Three protons and four neutrons in the 0f7/2 shell with a delta force: bounds on the lowest I = 11/2, T = 1/2 level

Three protons and four neutrons occupy one j = 7/2 orbit, a finite basis of 16 states, as in the simplest model of ⁴⁷V on a ⁴⁰Ca core. In MeV,
H = −2 n₀ − 0.52 n₁ − 0.48 n₂ − 0.25 n₃ − 0.23 n₄ − 0.23 n₅ − 0.12 n₆ − 0.41 n₇,
where n_J counts the pairs of angular momentum J = 0, …, 7 (isospin 1 for even J, 0 for odd). The pair energies are those of an attractive contact force whose spin-triplet strength is 0.5 times its singlet strength, scaled and rounded. Bound E, the lowest of the 21 levels with total spin I = 11/2 and isospin T = 1/2.

Bounds are rounded outwards (lower ones down, upper ones up), and the certificate's collected terms down. Gaps and percentages come from the printed numbers.

⟨H⟩ depends only on the mean n_J ≥ 0, so minimizing it under any conditions that every state obeys bounds E from below. There are 7·6/2 = 21 pairs, so E ≥ 21·(−2) = −42. Written as a sum over pairs, T² fixes Y = n₀ + n₂ + n₄ + n₆ at T(T + 1)/2 + 3·7·5/8 = 27/2. Likewise I² fixes X = 2 n₁ + 6 n₂ + 12 n₃ + 20 n₄ + 30 n₅ + 42 n₆ + 56 n₇ at I(I + 1) + 7·5·j(j + 1) = 143/4 + 2205/4 = 587. These sum rules give −22.60, at n₀ = 200/21, n₆ = 167/42 and n₇ = 15/2.

The square of the rank-k multipole operator (k = 2, …, 7) can't be negative. Recoupled into pairs, it is G_k = 7 + 2 Σ R_k(J) n_J ≥ 0, with R_k(J) = −8(−1)^J{7/2 7/2 J; 7/2 7/2 k} (a 6j symbol). The isovector one (k ≥ 1) is G′_k = 21 + 2 (Σ_(J even) − 3 Σ_(J odd)) R_k(J) n_J ≥ 0. The SO(5) quasi-spin Casimir gives n₀ = [(7 − v)(15 − v)/4 + t(t + 1) − 3/4]/8 at seniority v and reduced isospin t. State counting allows (v, t) = (3, 3/2), (3, 1/2), (5, 3/2), (5, 1/2) and (7, 1/2), with n₀ = 15/8, 3/2, 1, 5/8 and 0, so n₀ ≤ 15/8.

Of these 14 inequalities the minimum violates six. Each step imposes the violated one that raises the bound most. Only the closest runners-up are named, and bounds come from the unrounded minima.
1. Imposing n₀ ≤ 15/8 gives E ≥ −11.44, at n₀ = 15/8, n₂ ≈ 8.92, n₆ ≈ 2.70 and n₇ = 15/2. In its place, G₇ (which was −12) would give −15.85, G₅ (which was −13) would give −16.88 and G′₁ (which was −30) would give −17.49.
2. G′₁ = 21 − (126 n₀ − 354 n₁ + 102 n₂ − 234 n₃ + 46 n₄ − 18 n₅ − 42 n₆ + 294 n₇)/63 is −30.4 there. Imposing G′₁ ≥ 0 gives E ≥ −10.48, at n₀ = 15/8, n₁ ≈ 2.22, n₂ ≈ 5.60, n₆ ≈ 6.03 and n₇ ≈ 5.28. In its place, G₇ (which was −5.1) would give −10.70.
3. G₃ = 7 − (462 n₀ + 286 n₁ + 22 n₂ − 186 n₃ − 202 n₄ + 6 n₅ + 238 n₆ − 98 n₇)/231 is −4.0 there. Imposing G₃ ≥ 0 gives E ≥ −10.15, at n₀ = 15/8, n₁ ≈ 2.22, n₂ ≈ 3.77, n₄ ≈ 3.00, n₆ ≈ 4.86 and n₇ ≈ 5.28.
4. G′₂ = 21 + (210 n₀ − 510 n₁ + 98 n₂ − 30 n₃ − 70 n₄ + 330 n₅ − 70 n₆ − 294 n₇)/105 is −2.5 there. Imposing G′₂ ≥ 0 gives E ≥ −10.11, at n₀ = 15/8, n₁ ≈ 1.84, n₂ ≈ 4.14, n₃ ≈ 0.463, n₄ ≈ 2.39, n₆ ≈ 5.10 and n₇ ≈ 5.20.
Now all 14 hold. For a certificate, subtract the conditions with rounded multipliers, collect terms, and give all 21 pairs the lowest coefficient:
H ≥ H − 1.276 (15/8 − n₀) − 0.05932 G′₁ − 0.09679 G₃ − 0.01949 G′₂ − 0.2074 (Y − 27/2) − 0.009614 (X − 587)
≥ 3.7182 − 0.6582 n₀ − 0.6581 n₁ − 0.6581 n₂ − 0.6581 n₃ − 0.6581 n₄ − 0.5942 n₅ − 0.6581 n₆ − 0.6581 n₇
≥ 3.7182 − 21·0.6582 ≥ −10.11.
Leaving out one group at a time, the linear program falls to −11.53 without seniority, to −10.63 without the G′_k and to −10.48 without the odd-rank G_k, and can spare the even-rank G_k.

Trial states in this sector bound E from above. One of greatest G₂, with n_J ≈ 1.17, 1.02, 4.03, 1.26, 3.04, 1.10, 5.26, 4.12, gives E ≤ −8.38. The best I = 11/2, T = 1/2 vector in 175 determinants (10 ms), with n_J ≈ 1.80, 0.85, 2.84, 1.30, 3.39, 1.70, 5.47, 3.65, gives E ≤ −9.05. The best vector's excess of 1.06 MeV over −10.11 comes from the certificate's terms (multiplier times value in the unrounded state), led by 0.05932·7.04 for G′₁ (39%), 0.01949·12.0 for G′₂ (22%), 0.09679·1.96 for G₃ (18%), 0.064·1.70 for n₅ (10%) and 1.276·0.0732 for (15/8 − n₀) (9%). The other 2% is rounding and smaller terms.

For O of the form a†a†a† (T1) or a†a†a (T2), the three-body terms of O†O + OO† ≥ 0 cancel, which leaves 37 matrix conditions on the n_J, of size ≤ 8. Step 4 violates 17, above all T2 at rank 3/2 and isospin 1/2. That one implies −9 n₀ − 83 n₁ + 53 n₂ + 24 n₃ + 27 n₄ + 160 n₅ − 31 n₆ − 28 n₇ ≥ 0, where step 4 has −178, and this cut alone gives −9.94. With all 37, a minimum (uncertified) has n_J ≈ 1.88, 1.19, 3.48, 0.94, 2.89, 1.02, 5.26, 4.34.
conditions | E ≥ | gap | time
sum rules | −22.60 | 506% | <1 ms
linear program | −10.11 | 40% | 1 ms
+ T1 | −9.86 | 30% | 20 ms
+ T2 | −9.59 | 20% | 40 ms
Gaps to the upper bound are shares of the 2.68 MeV of binding below −6.37, the mean energy of all T = 1/2 states. So −9.59 ≤ E ≤ −9.05 MeV, with the lower bound from the T2 row, whose own certificate isn't printed.

Adding ⟨H⟩ ≤ −9.05 and extremizing each n_J encloses its mean in the true lowest state.
J | linear program | + T1, T2
0 | 1.05 to 1.88 | 1.48 to 1.88
1 | 0.00 to 2.61 | 0.29 to 1.68
2 | 1.10 to 6.46 | 1.69 to 4.37
3 | 0.00 to 3.45 | 0.13 to 2.65
4 | 0.00 to 6.82 | 2.23 to 5.58
5 | 0.00 to 4.53 | 0.46 to 3.20
6 | 3.37 to 7.22 | 4.13 to 6.16
7 | 2.67 to 5.22 | 3.17 to 4.38
An average state of this isospin has n₀ = 27/56, so the lowest one has at least 3.0 times as many J = 0 pairs.